21 free fermions in a floor plan of eleven rectangles

· · A B
C D E F
G H I ·
J K · ·

The lettered columns are 1, 1, 1 and 2 wide, and the rows, from the top, 1, 1, 2 and 2 high. Spinless fermions fill the lowest 21 levels λₙ of the continuum −∇² in their union, which has hard walls. Bound each level and the total energy. Is Weyl's two-term formula a bound?

Bounds are rounded outwards (lower ones down, upper ones up). Gaps and percentages come from the printed numbers.

With area 18, the Li–Yau bound on the sum is 2π×21²/18 ≥ 153.9. Cutting the region into rectangles, and freeing each side that isn't entirely wall, lowers every level. A rectangle's levels are π² times the sum of (half-waves/length)² along x and y:

piece | size | hard on | levels/π²
AE | 1×2 | top | 0 + (1/4)² = 1/16; 0 + (3/4)² = 9/16; 1 + (1/4)² = 17/16; 0 + (5/4)² = 25/16; 1 + (3/4)² = 25/16; too high: 1 + (5/4)² = 41/16
BF | 2×2 | right, bottom, top | (1/4)² + (1/2)² = 5/16; (3/4)² + (1/2)² = 13/16; (1/4)² + 1 = 17/16; (3/4)² + 1 = 25/16; too high: (5/4)² + (1/2)² = 29/16
CDGHJK | 2×5 | left, bottom, top | (1/4)² + (1/5)² = 41/400; (1/4)² + (2/5)² = 89/400; (1/4)² + (3/5)² = 169/400; (3/4)² + (1/5)² = 241/400; (1/4)² + (4/5)² = 281/400; (3/4)² + (2/5)² = 289/400; (3/4)² + (3/5)² = 369/400; (1/4)² + 1 = 17/16; (3/4)² + (4/5)² = 481/400; (1/4)² + (6/5)² = 601/400; (3/4)² + 1 = 25/16; too high: (5/4)² + (1/5)² = 641/400
I | 1×2 | right, bottom | (1/2)² + (1/4)² = 5/16; (1/2)² + (3/4)² = 13/16; too high: (1/2)² + (5/4)² = 29/16

Hard partitions raise every level:

piece | size | levels/π²
ABEF | 3×2 | (1/3)² + (1/2)² = 13/36; (2/3)² + (1/2)² = 25/36; (1/3)² + 1 = 10/9; 1 + (1/2)² = 5/4; (2/3)² + 1 = 13/9; 1 + 1 = 2; (4/3)² + (1/2)² = 73/36; too high: (1/3)² + (3/2)² = 85/36
CDGHJK | 2×5 | (1/2)² + (1/5)² = 29/100; (1/2)² + (2/5)² = 41/100; (1/2)² + (3/5)² = 61/100; (1/2)² + (4/5)² = 89/100; 1 + (1/5)² = 26/25; 1 + (2/5)² = 29/25; (1/2)² + 1 = 5/4; 1 + (3/5)² = 34/25; 1 + (4/5)² = 41/25; (1/2)² + (6/5)² = 169/100; 1 + 1 = 2; (1/2)² + (7/5)² = 221/100; too high: (3/2)² + (1/5)² = 229/100
I | 1×2 | 1 + (1/2)² = 5/4; 1 + 1 = 2; too high: 1 + (3/2)² = 13/4

Crouzeix–Raviart levels μₙ on triangles of diameter at most h give 1/λₙ ≤ 1/μₙ + (0.1893h)² (Liu). This proves λ₂₈ ≥ 24.8, which lets the Lehmann–Goerisch method turn 27 piecewise polynomial Ritz functions into lower bounds. Level by level, there are four lower bounds and two upper ones:

n | ≥ cut | ≥ enclosing 5×6 box | ≥ Liu | ≥ Lehmann | ≤ Ritz | ≤ partitioned
1 | 0.61 | 0.66 | 1.84 | 1.8561 | 1.8562 | 2.87
2 | 1.01 | 1.49 | 3.12 | 3.1572 | 3.1573 | 3.57
3 | 2.19 | 1.85 | 3.61 | 3.6280 | 3.6281 | 4.05
4 | 3.08 | 2.67 | 5.03 | 5.0673 | 5.0674 | 6.03
5 | 3.08 | 2.86 | 5.31 | 5.3553 | 5.3554 | 6.86
6 | 4.16 | 3.82 | 6.41 | 6.4667 | 6.4668 | 8.79
7 | 5.55 | 4.04 | 7.92 | 7.9921 | 7.9922 | 10.27
8 | 5.94 | 4.64 | 8.75 | 8.8661 | 8.8662 | 10.97
9 | 6.93 | 4.78 | 10.26 | 10.3987 | 10.3988 | 11.45
10 | 7.13 | 5.96 | 10.33 | 10.4787 | 10.4789 | 12.34
11 | 8.01 | 6.02 | 11.15 | 11.3012 | 11.3014 | 12.34
12 | 8.01 | 6.59 | 11.49 | 11.6348 | 11.6350 | 12.34
13 | 9.10 | 7.24 | 12.26 | 12.4307 | 12.4311 | 13.43
14 | 10.48 | 7.41 | 13.14 | 13.3393 | 13.3395 | 14.26
15 | 10.48 | 7.93 | 13.81 | 14.0250 | 14.0254 | 16.19
16 | 10.48 | 8.43 | 14.78 | 15.0091 | 15.0096 | 16.68
17 | 11.86 | 8.78 | 15.99 | 16.2825 | 16.2842 | 19.74
18 | 14.82 | 10.14 | 16.81 | 17.1021 | 17.1036 | 19.74
19 | 15.42 | 10.26 | 18.12 | 18.5197 | 18.5214 | 19.74
20 | 15.42 | 10.40 | 18.54 | 18.9930 | 18.9968 | 20.02
21 | 15.42 | 10.70 | 19.38 | 19.7357 | 19.7402 | 21.82

Below, bracketing sums the cut and partitioned columns, and the finer Liu row and the last row sum theirs. The other rows are separate runs. Rows with a polynomial degree use Lehmann–Goerisch and Ritz, on meshes that are plain or graded towards the re-entrant corners. Liu's totals are compared with the last upper bound.

method | size | total ≥ | total ≤ | gap/upper | time
bracketing | 4 and 3 pieces | 169 | 264 | 36% | –
Liu, h = 0.56 | 326 edges | 187.5 | – | 19% | 80 ms
Liu, h = 0.14 | 5480 edges | 228.0 | – | 1.6% | 1.0 s
degree 2 | 95 functions | no bound, as Ritz value 27 is 29.58 | 258.7 | – | 9 ms
degree 3 | 229 functions | 212 | 234 | 9.4% | 40 ms
degree 3, graded | 535 functions | 220 | 234 | 6.0% | 80 ms
degree 5, graded | 2411 functions | 231.639 | 231.656 | 0.0073% | 0.4 s

With perimeter 22, Weyl's (18λ − 22√λ)/(4π) = n − 1/2 gives 2.13, 3.25, 4.27, 5.24, 6.18, 7.10, 7.99, 8.88, 9.75, 10.6, 11.5, 12.3, 13.2, 14.0, 14.8, 15.7, 16.5, 17.3, 18.1, 18.9, 19.7. It is over 0.6% too high for n = 1, 2, 3, 4, 5, 6, 10, 11, 12, 13, 14, 15, 16, 17 and 18 and over 0.6% too low for n = 9 and 19, so it bounds the levels from neither side. Its total is 237.